Sums of squares for the gap of a qutrit chain with a matrix-product ground state

On an infinite chain with the states |0⟩, |1⟩, |2⟩, Ω has amplitudes ⋯A(s₁)A(s₂)⋯, where
A(0) = [[3,1], [2,2]]
A(1) = [[2,−1], [2,−2]]
A(2) = [[3,−1], [2,3]]
In H = Σhᵢ, each h projects 2 adjacent sites on the kernel of their density matrix in Ω. Bound the bulk gap Δ.

All bounds are rounded outwards (lower ones down, upper ones up). The percentage width comes from the printed bounds, as does the percentage after “at least”, which is rounded down.

The entries of A(s₁)A(s₂) give the 2-site states that occur in Ω:
(1,1): 11|00⟩ + 8|01⟩ + 11|02⟩ + 4|10⟩ + 2|11⟩ + 4|12⟩ + 7|20⟩ + 4|21⟩ + 7|22⟩
(1,2): 5|00⟩ − 5|01⟩ − 5|12⟩ + |20⟩ − |21⟩ − 6|22⟩
(2,1): 10|00⟩ + 8|01⟩ + 10|02⟩ + 2|10⟩ + 2|12⟩ + 12|20⟩ + 10|21⟩ + 12|22⟩
(2,2): 6|00⟩ − 6|01⟩ + 4|02⟩ − 2|10⟩ + 2|11⟩ − 8|12⟩ + 8|20⟩ − 8|21⟩ + 7|22⟩
They span 4 of 9 dimensions. Products of length 2 span all 2×2 matrices and 3 sites have exactly 4 zero-energy states. So on any longer stretch those differ only by their end indices, and Ω is the infinite chain's only one. The range of h is the orthogonal complement, spanned by these vectors:
2|01⟩ + |02⟩ − 4|11⟩ − 2|12⟩ − |20⟩ − |21⟩
|00⟩ + |01⟩ − 3|02⟩ + 4|10⟩ + 3|11⟩ − 3|12⟩ − 2|20⟩ + |21⟩ + 2|22⟩
5|01⟩ − 2|02⟩ − 3|10⟩ + 3|11⟩ − 2|12⟩ + 2|20⟩ − |21⟩ − 2|22⟩
4|00⟩ − 2|01⟩ − |02⟩ − 4|10⟩ − 3|11⟩ + 3|12⟩ − 3|20⟩ + 2|22⟩
3|02⟩ − 6|10⟩ + 4|11⟩ − |12⟩ − 3|20⟩ + 2|21⟩

The transfer map E(X) = ΣA(s)XA(s)ᵀ is [[22,−2,−2,3], [16,11,−2,1], [16,−2,11,1], [12,6,6,17]] on X₁₁,X₁₂,X₂₁,X₂₂. From (x − 13)(x − 26)(x² − 22x + 169) = 0 its top eigenvalue is λ = 26, with left eigenvector L = diag(3, 1) and right R = [[47,52], [52,132]]. The next in modulus is 13, so the correlation length is 1.44.

One site has density matrix [[3733,−46,2373], [−46,636,−38], [2373,−38,2729]]/7098. A single mode Σₓe^(ikx)(Oₓ − ⟨O⟩)Ω is orthogonal to Ω, so Δ is at most its energy f/S, where f and S are the Fourier sums over all x of ⟨O₀†HOₓ⟩ and of the connected Cₓ = ⟨O₀†Oₓ⟩. Cₓ and S come from unrounded values:
O | ⟨O⟩ | C₀, C₁, C₂ | f | k | S | Δ ≤
|0⟩⟨0| | 0.526 | 0.249, 0.0475, 0.0320 | 0.255 − 0.0423 cos k | 0 | 0.444 | 0.480
|0⟩⟨1| | −23/3549 | 0.0896, 0.0123, 0.00768 | 0.08987 − 0.03251 cos k | 0 | 0.1266 | 0.454
|0⟩⟨2| | 113/338 | 0.273, 0.0459, 0.0121 | 0.3123 − 0.001239 cos k | 0 | 0.4015 | 0.775
|1⟩⟨0| | −23/3549 | 0.526, 0.0123, 0.00768 | 0.5295 − 0.2383 cos k | 0 | 0.5629 | 0.518
|1⟩⟨1| | 0.0896 | 0.0816, −0.00211, −0.000799 | 0.0882 − 0.0273 cos k | 0 | 0.0760 | 0.802
|1⟩⟨2| | −19/3549 | 0.384, 0.0265, 0.00649 | 0.4027 − 0.06289 cos k | 0 | 0.4402 | 0.772
|2⟩⟨0| | 113/338 | 0.414, 0.0459, 0.0121 | 0.3277 − 0.1523 cos k | 0 | 0.5430 | 0.324
|2⟩⟨1| | −19/3549 | 0.0896, 0.0265, 0.00649 | 0.05839 − 0.006476 cos k | 0 | 0.1454 | 0.358
|2⟩⟨2| | 0.384 | 0.237, 0.0149, 0.00867 | 0.2533 − 0.08411 cos k | 0 | 0.2910 | 0.582
Optimizing a plane wave of one tensor B that replaces the A's on 1, 2, 3, 4, 5 sites (8, 24, 72, 216, 648 parameters, 2 s) gives Δ ≤ 0.113, 0.0965, 0.0935, 0.0927, 0.0924 at k = 0.

Lower bounds. Let εₘ be the least nonzero level of m consecutive terms with open ends. Terms more than 1 apart commute, so their products are ≥ 0, and ‖h‖ ≤ 1. Squaring the block and adding its translates, as Knabe did, then gives Δ ≥ (mεₘ − 1)/(m − 1), which no length below makes positive. More flexibly, a semidefinite program makes Σᵢⱼhᵢhⱼ/(m − |i − j|) − γΣhᵢ/m + Y⊗1 − 1⊗Y ≥ 0 on the block, where Y acts on the excited states of m − 1 terms, within each class of strings that they connect. Over all translates Y cancels and only distant products are missing, so H² ≥ γH and Δ ≥ γ.
m | largest matrix | εₘ ≥ | unknowns in Y | γ | seconds
2 | 27 | 0.1292 | 15 | fails (≈ −0.15) | <0.01
3 | 81 | 0.1073 | 276 | 0.0248 | 0.1
4 | 243 | 0.0988 | 3003 | 0.0660 | 8

What mattered at m = 3. Each version of that inequality is limited by a worst block state (uncertified), whose products at distance 0, 1, … add up to about the best γ, in units of its energy. With Y = 0 it has 27, 50, 23% of its energy on successive terms, whereas Y forces equal shares.
version | products by distance | γ
Y = 0 | 1.000, −1.342, 0.012 | none
no products beyond distance 1 | 1.000, −1.093 | none
full | 1.0000, −1.0205, 0.0453 | 0.0248

So 0.0660 ≤ Δ ≤ 0.0924, a width of 29% of the upper bound. The level ε₄ exceeds Δ by at least 6.9%. A ring of 9 sites has gap 0.0916 (uncertified).